A gap by homotopy, when a simple bound is too crude: 5 electrons in 5 orbitals of H₃C···H···N=CH₂ with H1 1.31 Å from C2 and 1.25 Å from N

The reacting complex H₃C···H···N=CH₂, with H1 1.31 Å from C2 and 1.25 Å from N, in a straight line. We keep 5 electrons in 5 localized ROHF/6-31G* orbitals of the doublet, and freeze the other 20. Filled in the mean field: 1 = σ(N–C7), 2 = σ(C2–H1–N). Half filled: 3 = sp(C2) + p(N). Empty: 4 = σ*(C2–H1–N), 5 = σ*(N–C7).
H = Σ h_pq E_pq + ½ Σ (pq|rs) (E_pq E_rs − δ_qr E_ps), where E_pq = a†_p↑ a_q↑ + a†_p↓ a_q↓. It is defined by these rounded integrals, in millihartree, with h_pq = h_qp and (pq|rs) = (qp|rs) = (rs|pq). Any others are small, and are set to zero.
h11 = −3051, h22 = −2197, h33 = −2008, h44 = −1361, h55 = −1486, h12 = −96, h13 = 57, h14 = −41, h15 = −229, h23 = 288, h24 = 108, h25 = −5, h34 = 212, h35 = 6, h45 = −22
(11|11) = 853, (11|22) = 330, (11|33) = 478, (11|44) = 349, (11|55) = 738, (22|22) = 560, (22|33) = 418, (22|44) = 573, (22|55) = 314, (33|33) = 474, (33|44) = 438, (33|55) = 453, (44|44) = 625, (44|55) = 337, (55|55) = 701
(12|12) = 10, (13|13) = 42, (14|14) = 9, (15|15) = 158, (23|23) = 118, (24|24) = 125, (25|25) = 6, (34|34) = 86, (35|35) = 24, (45|45) = 9
(11|12) = 4, (11|13) = 8, (11|14) = 9, (11|15) = 58, (11|23) = −139, (11|24) = 6, (11|25) = 1, (11|34) = −125, (11|35) = −3, (11|45) = −9, (22|12) = 10, (22|13) = −30, (22|14) = 11, (22|15) = 48, (22|23) = 38, (22|24) = −75, (22|25) = 7, (22|34) = 19, (22|35) = −1, (22|45) = 3, (33|12) = 9, (33|13) = −12, (33|14) = 8, (33|15) = 94, (33|23) = −68, (33|24) = 9, (33|34) = −64, (33|35) = 5, (33|45) = −8, (44|12) = 10, (44|13) = −30, (44|14) = 12, (44|15) = 62, (44|23) = 23, (44|24) = −88, (44|25) = 6, (44|34) = 11, (44|35) = 1, (44|45) = −1, (55|12) = 1, (55|13) = 12, (55|14) = 5, (55|15) = 41, (55|23) = −129, (55|24) = 6, (55|25) = −2, (55|34) = −117, (55|35) = 2, (55|45) = −15
(12|13) = −20, (12|14) = 9, (12|15) = 4, (12|23) = −8, (12|24) = −3, (12|25) = 6, (12|34) = −4, (12|35) = −12, (12|45) = 6, (13|14) = −18, (13|15) = −5, (13|23) = 2, (13|24) = 6, (13|25) = −12, (13|35) = 25, (13|45) = −14, (14|15) = 3, (14|23) = −5, (14|24) = −3, (14|25) = 6, (14|34) = −5, (14|35) = −12, (14|45) = 7, (15|23) = −41, (15|24) = 9, (15|25) = −5, (15|34) = −42, (15|35) = 11, (15|45) = −6, (23|24) = 19, (23|25) = 3, (23|34) = 90, (23|35) = 3, (23|45) = 7, (24|34) = 18, (24|35) = 4, (24|45) = 1, (25|34) = 3, (25|35) = −11, (25|45) = 6, (34|35) = 1, (34|45) = 7, (35|45) = −12

The aim is a proved window on the lowest doublet level, starting from an operator below H whose levels can be written down. The exact low levels and their states were computed first, by diagonalization. No proof relies on them, but they were used to pose the problem, and help to choose where to start, which bounds to try or keep and when to stop. A ket such as |2uud0⟩ is the normalized, spin-adapted configuration with those occupations n1, n2, …, where u and d are single electrons that raise and lower the running spin by ½ (Condon–Shortley phases, creators in orbital order). Numbers are shown rounded, so 0.00 need not be exactly zero, and bounds are rounded outwards. Any number whose inputs aren't all shown comes from unrounded values, and a list of the lowest or largest may stop within a tie.

Setting up
E₁ ≤ E₂ ≤ … are the levels of H on the 75 doublet configurations of 5 electrons.
Measure energies from ⟨22u00|H|22u00⟩ = 2h11 + 2h22 + h33 + (11|11) + (22|22) + 4(11|22) + 2(11|33) + 2(22|33) − 2(12|12) − (13|13) − (23|23) = −2·3051 − 2·2197 − 2008 + 853 + 560 + 4·330 + 2·478 + 2·418 − 2·10 − 42 − 118 = −8159. The mean field of |22u00⟩, F_pq = h_pq + Σ_r n_r [(pq|rr) − ½(pr|rq)], has F11 = −1091, F22 = −628, F33 = −139, F44 = 744, F55 = 895, F12 = −74, F23 = 34, F34 = −33 and F45 = −45.5, with the rest at most 7 in size.
The lowest diagonal energies:
  |22u00⟩ at 0
  ⟨2u200|H|2u200⟩ = F33 − F22 + ½(33|33) − (22|33) + ½(23|23) = −139 + 628 + ½·474 − 418 + ½·118 = 367
  ⟨220u0|H|220u0⟩ = F44 − F33 + ½(33|33) − (33|44) + ½(34|34) = 744 + 139 + ½·474 − 438 + ½·86 = 725
  |u2200⟩ at 732, |2200u⟩ at 830, |2uud0⟩ at 1013.5

A trial state for E₁
Let ψ be the normalized lowest state in a trial space of selected configurations, with the mean μ (an upper bound), the residual r = (H − μ)ψ and the variance σ² = |r|². Select |22u00⟩. Then μ = 0.0 and σ² = 61100. Adding a configuration f, with residual r and Δ = H_ff − μ, should lower μ by the second-order gain √(Δ²/4 + r²) − Δ/2 ≈ r²/Δ. Each addition cancels its share of σ², but brings new residuals.
Candidates to add:
  |2uud0⟩: r = −55, Δ = 1013.5, gain 3.0, share 5%
  |2udu0⟩ (σ(C2–H1–N) → σ*(C2–H1–N)): r = 95.5, Δ = 1038.5, gain 8.7, share 15%
  |20u20⟩ (σ(C2–H1–N)² → σ*(C2–H1–N)²): r = 125, Δ = 1887, gain 8.2, share 26%
  |u20ud⟩: r = 51, Δ = 2218.5, gain 1.2, share 4%
  |ud20u⟩: r = −37.5, Δ = 1707, gain 0.82, share 2%
  |02u02⟩ (σ(N–C7)² → σ*(N–C7)²): r = 158, Δ = 2890, gain 8.6, share 41%
Add all but |u20ud⟩ and |ud20u⟩, the best four of these for μ. Then μ = −30.1 and σ² = 8330. If the first level is E and the second is at least β > μ, then ⟨(H − E)(H − β)⟩ ≥ 0 gives Temple's bound E ≥ μ − σ²/(β − μ), whose last term is the loss.

Dropping every square
For any occupations ν, put ρ_pp = n_p − ν_p and, for p < q, ρ_pq = E_pq + E_qp. With a and b running over these pairs, H = c + Σ u_a ρ_a + W, where W = ½ Σ (a|b) ρ_a ρ_b and u_pq = h_pq + Σ_r [ν_r (pq|rr) − ½(pr|rq)]. Any part of W with a positive definite matrix is a sum of squares and can be dropped, as in Onsager's argument.
Take ν from |22u00⟩, so that u_pq = F_pq + ½ Σ_r (ν_r − 1)(pr|rq):
  u11 = −1091 + ½(853 + 10 − 9 − 158) = −743
  u22 = −628 + ½(10 + 560 − 125 − 6) = −408.5
  u33 = −139 + ½(42 + 118 − 86 − 24) = −114
  u44 = 744 + ½(9 + 125 − 625 − 9) = 494
  u55 = 895 + ½(158 + 6 − 9 − 701) = 622
  u12 = −63, u13 = 4, u14 = 1, u15 = 8.5, u23 = 39.5, u24 = 8, u25 = 4.5, u34 = −32, u35 = −3, u45 = −36
There W has the mean ½ Σ (pq|pq)⟨ρ_pq²⟩ = ½·42 + 9 + 158 + ½·118 + 125 + 6 + ½·86 + ½·24 = 433, so c = −433. The rounded matrix (a|b) is positive definite, by an exact check, once 1 is added to each (pq|pq) with p < q. As ρ_pq² ≤ 4, this shows that W ≥ −½·1·4·10 = −20. That leaves the one-electron operator 1964 + Σ u_pq E_pq. Rotating the orbitals to diagonalize u turns its diagonal into −754.7, −402.2, −110.3, 486.3 and 631.5. The lowest fillings in this sector:
  22100, one doublet: 1964 − 2·754.73 − 2·402.24 − 110.34 = −460.3
  21200, one doublet: −460.3 + 402.2 − 110.3 = −168.4
  22010, one doublet: −460.29 + 110.34 + 486.3 = 136.35
  12200, one doublet: −460.3 + 754.7 − 110.3 = 184.1
  22001, one doublet: −460.3 + 110.34 + 631.52 = 281.6
  21110, two doublets: −460.3 + 402.2 + 486.3 = 428.2
  21101, two doublets: −460.3 + 402.24 + 631.52 = 573.5
So E₁ ≥ −461, E₂ ≥ −169, E₅ ≥ 281 and E₆ ≥ 428. With β = −169, which isn't above μ, there's no bound yet.

Putting the squares back gradually
Call that one-electron operator B. As V = H − B ≥ 0, every level of H(s) = B + sV rises with s. So start from a level of B that is high enough, and raise s, so that the level below rises towards it. A lower bound on that level there holds for all larger s, which leaves one level fewer to follow (Goerisch's and Plum's homotopy).
The eigenvalues θ₁ ≤ θ₂ ≤ … of H in a trial space of selected configurations (Ritz values) bound the levels from above. Their unit vectors φ_k, with the largest coefficient positive, have residuals r_k = (H − θ_k)φ_k outside that space. Lehmann's bound is Temple's for m states at once. If level m + 1 is at least β > θ_m, then levels 1 to m are at least the eigenvalues, in order, of the matrix L_kl = θ_k δ_kl − r_k·r_l/√((β − θ_k)(β − θ_l)). For every s, select the 70 configurations with at most three electrons moved from |22u00⟩. Each bound is L's top eigenvalue. At each stage, scan all the remaining s up to 1, in steps of 0.02, and take the one with the highest bound plus 15s, which favours long steps. The rows show that s, up to two others near it and the one nearest the estimate. The homotopy was run from each of B's levels 3 to 8, in each of two trial spaces. The run below was picked, among those of at most four stages that raise s at least twice, for a wide gap at a low cost.
At s = 0, θ₅ = 282 belongs to 0.95|2200u⟩ − 0.25|220u0⟩ + …, in which ⟨V⟩ = 609. So it should reach β = 428 near s = 146/609 = 0.24. From the scan:
  s = 0.2: θ₅ = 397.3, L55 = 397.3 − 0.205/30.7 = 397.3, level 5 ≥ 397
  s = 0.24: θ₅ = 419.3, L55 = 419.33 − 0.486/8.67 = 419.3, level 5 ≥ 419
  s = 0.26: θ₅ = 430.2, too far
Take s = 0.24, so E₅ ≥ 419.
At s = 0.24, θ₄ = 320 belongs to 0.97|u2200⟩ + 0.18|2u200⟩ + …, in which ⟨V⟩ = 556. So it should reach β = 419 near s = 0.24 + 99/556 = 0.42. From the scan:
  s = 0.28: θ₄ = 341.9, L44 = 341.9 − 0.971/77.1 = 341.9, level 4 ≥ 341
  s = 0.32: θ₄ = 364.0, L44 = 363.96 − 1.56/55.0 = 363.9, level 4 ≥ 363
  s = 0.4: θ₄ = 407.8, L44 = 407.8 − 3.66/11.2 = 407.5, level 4 ≥ 407
  s = 0.42: θ₄ = 418.7, L44 = 418.6945 − 4.48/0.3055 = 404.0, level 4 ≥ 404
Take s = 0.4, so E₄ ≥ 407.
At s = 0.4, θ₃ = 353 belongs to 0.91|220u0⟩ + 0.25|2200u⟩ + …, in which ⟨V⟩ = 526. So it should reach β = 407 near s = 0.4 + 54/526 = 0.50. From the scan:
  s = 0.44: θ₃ = 373.6, L33 = 373.6 − 43.6/33.4 = 372.3, level 3 ≥ 372
  s = 0.48: θ₃ = 394.5, L33 = 394.5 − 62.8/12.5 = 389.5, level 3 ≥ 389
  s = 0.5: θ₃ = 404.9, L33 = 404.89 − 74.4/2.11 = 369.6, level 3 ≥ 369
  s = 0.52: θ₃ = 415.3, too far
Take s = 0.48, so E₃ ≥ 389.
At s = 0.48, θ₂ = 63 belongs to 0.96|2u200⟩ − 0.17|u2200⟩ + …, in which ⟨V⟩ = 456. So it should reach β = 389 near s = 0.48 + 326/456 = 1.19. From the scan:
  s = 0.88: θ₂ = 237.1, L22 = 237.1 − 386/152 = 234.6, level 2 ≥ 234
  s = 0.96: θ₂ = 269.9, L22 = 269.9 − 560/119 = 265.2, level 2 ≥ 265
  s = 1: θ₂ = 286.1, L22 = 286.1 − 666/103 = 279.6, level 2 ≥ 279
Take s = 1, so E₂ ≥ 279.

Closing the window on E₁
With β = 279, E₁ ≥ −30.1 − 8330/309 = −57.1. From here, aim for a window of at most 5 on E₁.

Improving the trial state for E₁
The largest |r| are 44 on |u20ud⟩, 34 on |ud20u⟩ and 27 on |u2d0u⟩. Totals above each cut:
  above 30: two configurations, gain 1.5, share 36%
  above 20: six configurations, gain 2.7, share 63%
  above 10: 18 configurations, gain 4.2, share 93%
  above 5: 26 configurations, gain 4.4, share 98%
This step's goal is to bring the window on E₁ below 4.6. Of the cuts on |r| that were tried (30, 20 and 10), take the highest that meets the goal. Add all above 10, and then any whose new residuals are above it, which takes the trial space from five to 24 configurations. Then μ = −34.39 and σ² = 711. So E₁ ≥ −34.388 − 711/313.4 = −36.66.

Result
So E₁ lies in [−36.66, −34.38], a window of 2.28. Diagonalization gives E₁ = −34.687 and E₂ = 286 (computed).

A second case: 5 electrons in 5 orbitals of H₃C···H···N=CH₂ with H1 2.37 Å from C2 and 1.03 Å from N

The reacting complex H₃C···H···N=CH₂, with H1 2.37 Å from C2 and 1.03 Å from N, in a straight line. Bond lengths in Å: N–C7 1.25. We keep 5 electrons in 5 localized ROHF/6-31G* orbitals of the doublet, and freeze the other 20. Filled in the mean field: 1 = σ(N–C7), 2 = σ(H1–N). Half filled: 3 = sp(C2). Empty: 4 = σ*(H1–N), 5 = σ*(N–C7).
Now H has these integrals:
h11 = −3015, h22 = −2723, h33 = −1218, h44 = −1696, h55 = −1480, h12 = −227, h13 = 1, h14 = 58, h15 = −263, h23 = 78, h24 = 240, h25 = −48, h34 = −142, h35 = 9, h45 = 44
(11|11) = 848, (11|22) = 492, (11|33) = 164, (11|44) = 463, (11|55) = 737, (22|22) = 758, (22|33) = 228, (22|44) = 678, (22|55) = 476, (33|33) = 581, (33|44) = 257, (33|55) = 160, (44|44) = 666, (44|55) = 451, (55|55) = 702
(12|12) = 23, (13|13) = 1, (14|14) = 21, (15|15) = 158, (23|23) = 6, (24|24) = 171, (25|25) = 21, (34|34) = 16, (35|35) = 1, (45|45) = 21
(11|12) = 6, (11|13) = 9, (11|14) = 6, (11|15) = 55, (11|23) = −32, (11|24) = −127, (11|25) = 29, (11|34) = 37, (11|35) = −3, (11|45) = 10, (22|12) = 36, (22|13) = −4, (22|14) = −33, (22|15) = 106, (22|23) = −38, (22|24) = −44, (22|25) = 5, (22|34) = 45, (22|35) = −2, (22|45) = 2, (33|12) = 3, (33|13) = −5, (33|14) = −8, (33|15) = 11, (33|23) = 22, (33|24) = 36, (33|25) = −2, (33|34) = −52, (33|35) = 5, (33|45) = −4, (44|12) = 21, (44|13) = −2, (44|14) = −23, (44|15) = 105, (44|23) = −26, (44|24) = −6, (44|25) = −2, (44|34) = 41, (44|35) = −1, (44|45) = 9, (55|12) = 2, (55|13) = 8, (55|14) = 7, (55|15) = 40, (55|23) = −31, (55|24) = −126, (55|25) = 20, (55|34) = 36, (55|35) = −3, (55|45) = 15
(12|13) = −4, (12|14) = −20, (12|15) = 12, (12|23) = −3, (12|24) = −10, (12|25) = 15, (12|34) = 2, (12|35) = −2, (12|45) = −16, (13|14) = 4, (13|15) = −1, (13|24) = −2, (13|25) = −2, (13|45) = 3, (14|15) = −1, (14|23) = 1, (14|24) = −4, (14|25) = −14, (14|34) = −1, (14|35) = 2, (14|45) = 18, (15|23) = −10, (15|24) = −54, (15|25) = −9, (15|34) = 11, (15|35) = 3, (15|45) = 11, (23|24) = 19, (23|25) = −1, (23|34) = −5, (23|45) = −1, (24|25) = −2, (24|34) = −10, (24|45) = −11, (25|35) = −3, (25|45) = −18, (34|35) = −1, (34|45) = 1, (35|45) = 3

The aim is a proved window on the lowest doublet level, starting from an operator below H whose levels can be written down. Again the exact levels and states were used to pose the problem, and help to choose where to start, which bounds to try or keep and when to stop.

Setting up
E₁ ≤ E₂ ≤ … are the levels of H on the 75 doublet configurations of 5 electrons.
Measure energies from ⟨22u00|H|22u00⟩ = 2h11 + 2h22 + h33 + (11|11) + (22|22) + 4(11|22) + 2(11|33) + 2(22|33) − 2(12|12) − (13|13) − (23|23) = −2·3015 − 2·2723 − 1218 + 848 + 758 + 4·492 + 2·164 + 2·228 − 2·23 − 1 − 6 = −8389. The mean field of |22u00⟩ has F11 = −1042.5, F22 = −779, F33 = −150.5, F44 = 643, F55 = 926.5, F12 = −182, F23 = −9, F34 = −27 and F45 = 67.5, with the rest at most 3.5 in size.
The lowest diagonal energies:
  |22u00⟩ at 0
  ⟨2u200|H|2u200⟩ = F33 − F22 + ½(33|33) − (22|33) + ½(23|23) = −150.5 + 779 + ½·581 − 228 + ½·6 = 694 (σ(H1–N) → sp(C2))
  ⟨220u0|H|220u0⟩ = F44 − F33 + ½(33|33) − (33|44) + ½(34|34) = 643 + 150.5 + ½·581 − 257 + ½·16 = 835 (sp(C2) → σ*(H1–N))
  |2udu0⟩ at 838.5

A trial state for E₁
Select |22u00⟩. Then μ = 0.0 and σ² = 65600.
Candidates to add:
  |20u20⟩ (σ(H1–N)² → σ*(H1–N)²): r = 171, Δ = 1898, gain 15, share 45%
  |uuudd⟩: r = −57, Δ = 2441, gain 1.3, share 5%
  |uduud⟩: r = 59, Δ = 2192, gain 1.6, share 5%
  |02u02⟩ (σ(N–C7)² → σ*(N–C7)²): r = 158, Δ = 2856, gain 8.7, share 38%
Add |20u20⟩ and |02u02⟩, the best two of these for μ. Then μ = −23.88 and σ² = 11300.

Dropping every square
Take ν from |22u00⟩, so that u_pq = F_pq + ½ Σ_r (ν_r − 1)(pr|rq):
  u11 = −1042.5 + ½(848 + 23 − 21 − 158) = −696.5
  u22 = −779 + ½(23 + 758 − 171 − 21) = −484.5
  u33 = −150.5 + ½(1 + 6 − 16 − 1) = −155.5
  u44 = 643 + ½(21 + 171 − 666 − 21) = 395.5
  u55 = 926.5 + ½(158 + 21 − 21 − 702) = 654.5
  u12 = −182 + ½(6 + 36 + 4 + 9) = −154.5
  u13 = 4.5, u14 = 4, u15 = 6, u23 = −23.5, u24 = −19.5, u25 = 5, u34 = −37.5, u35 = 3.5, u45 = 54
There W has the mean ½ Σ (pq|pq)⟨ρ_pq²⟩ = ½ + 21 + 158 + ½·6 + 171 + 21 + ½·16 + ½ = 383, so c = −383. The rounded matrix (a|b) is positive definite, by an exact check, once 1 is added to each (pq|pq) with p < q. As ρ_pq² ≤ 4, this shows that W ≥ −½·1·4·10 = −20. That leaves the one-electron operator 2114.5 + Σ u_pq E_pq. Rotating the orbitals to diagonalize u turns its diagonal into −778.0, −405.9, −155.7, 387.7 and 665.4. The lowest fillings in this sector:
  22100, one doublet: 2114.5 − 2·778.0 − 2·405.9 − 155.7 = −409.0
  21200, one doublet: −408.95 + 405.9 − 155.66 = −158.7
  22010, one doublet: −409.0 + 155.7 + 387.7 = 134.4
  12200, one doublet: −408.95 + 778.0 − 155.66 = 213.4
  21110, two doublets: −409.0 + 405.9 + 387.7 = 384.6
  22001, one doublet: −409.0 + 155.7 + 665.4 = 412.1
So E₁ ≥ −409, E₂ ≥ −159, E₄ ≥ 213 and E₅ ≥ 384. With β = −159, which isn't above μ, there's no bound yet.

Putting the squares back gradually
For every s, select the 70 configurations with at most three electrons moved from |22u00⟩. The homotopy was run from each of B's levels 3 to 8, in each of two trial spaces. The run below was picked, among those of at most four stages that raise s at least twice, for a wide gap at a low cost. A run with more stages reached β = 508 (computed).
At s = 0, θ₄ = 213 belongs to 0.88|u2200⟩ + 0.46|2u200⟩ + …, in which ⟨V⟩ = 874. So it should reach β = 384 near s = 171/874 = 0.20. From the scan:
  s = 0.14: θ₄ = 333.6, L44 = 333.6 − 0.0405/50.4 = 333.6, level 4 ≥ 333
  s = 0.2: θ₄ = 383.8, L44 = 383.7645 − 0.463/0.2355 = 381.8, level 4 ≥ 381
  s = 0.22: θ₄ = 400.3, too far
Take s = 0.2, so E₄ ≥ 381.
At s = 0.2, θ₃ = 266 belongs to 0.96|220u0⟩ − 0.19|2200u⟩ + …, in which ⟨V⟩ = 652. So it should reach β = 381 near s = 0.2 + 115/652 = 0.38. From the scan:
  s = 0.24: θ₃ = 292.3, L33 = 292.34 − 4.85/88.7 = 292.3, level 3 ≥ 292
  s = 0.32: θ₃ = 343.9, L33 = 343.9 − 10.3/37.1 = 343.6, level 3 ≥ 343
  s = 0.36: θ₃ = 369.3, L33 = 369.3 − 14.2/11.7 = 368.1, level 3 ≥ 368
  s = 0.38: θ₃ = 382.0, too far
Take s = 0.36, so E₃ ≥ 368.
At s = 0.36, θ₂ = 105 belongs to 0.88|2u200⟩ − 0.43|u2200⟩ + …, in which ⟨V⟩ = 707. So it should reach β = 368 near s = 0.36 + 263/707 = 0.73. From the scan:
  s = 0.66: θ₂ = 308.9, L22 = 308.9 − 76.7/59.1 = 307.6, level 2 ≥ 307
  s = 0.74: θ₂ = 360.0, L22 = 360.032 − 112.02/7.968 = 345.97, level 2 ≥ 345
  s = 0.78: θ₂ = 384.9, too far
Take s = 0.74, so E₂ ≥ 345.

Closing the window on E₁
With β = 345, E₁ ≥ −23.88 − 11333/368.9 = −54.7. From here, aim for a window of at most 2 on E₁.

Improving the trial state for E₁
The largest |r| are 56 on |uduud⟩, 45 on |uuudd⟩ and 32 on |ududu⟩. Totals above each cut:
  above 30: three configurations, gain 2.7, share 55%
  above 20: eight configurations, gain 4.1, share 85%
  above 10: 14 configurations, gain 4.7, share 96%
  above 5: 19 configurations, gain 4.8, share 99%
This step's goal is to bring the window on E₁ below 1.8. Of the cuts on |r| that were tried (50, 30, 20 and 10), take the highest that meets the goal. Add all above 10, which takes the trial space from three to 17 configurations. Then μ = −28.16 and σ² = 395. So E₁ ≥ −28.155 − 395/373 = −29.22.

Result
So E₁ lies in [−29.22, −28.15], a window of 1.07. Diagonalization gives E₁ = −28.359 and E₂ = 512 (computed).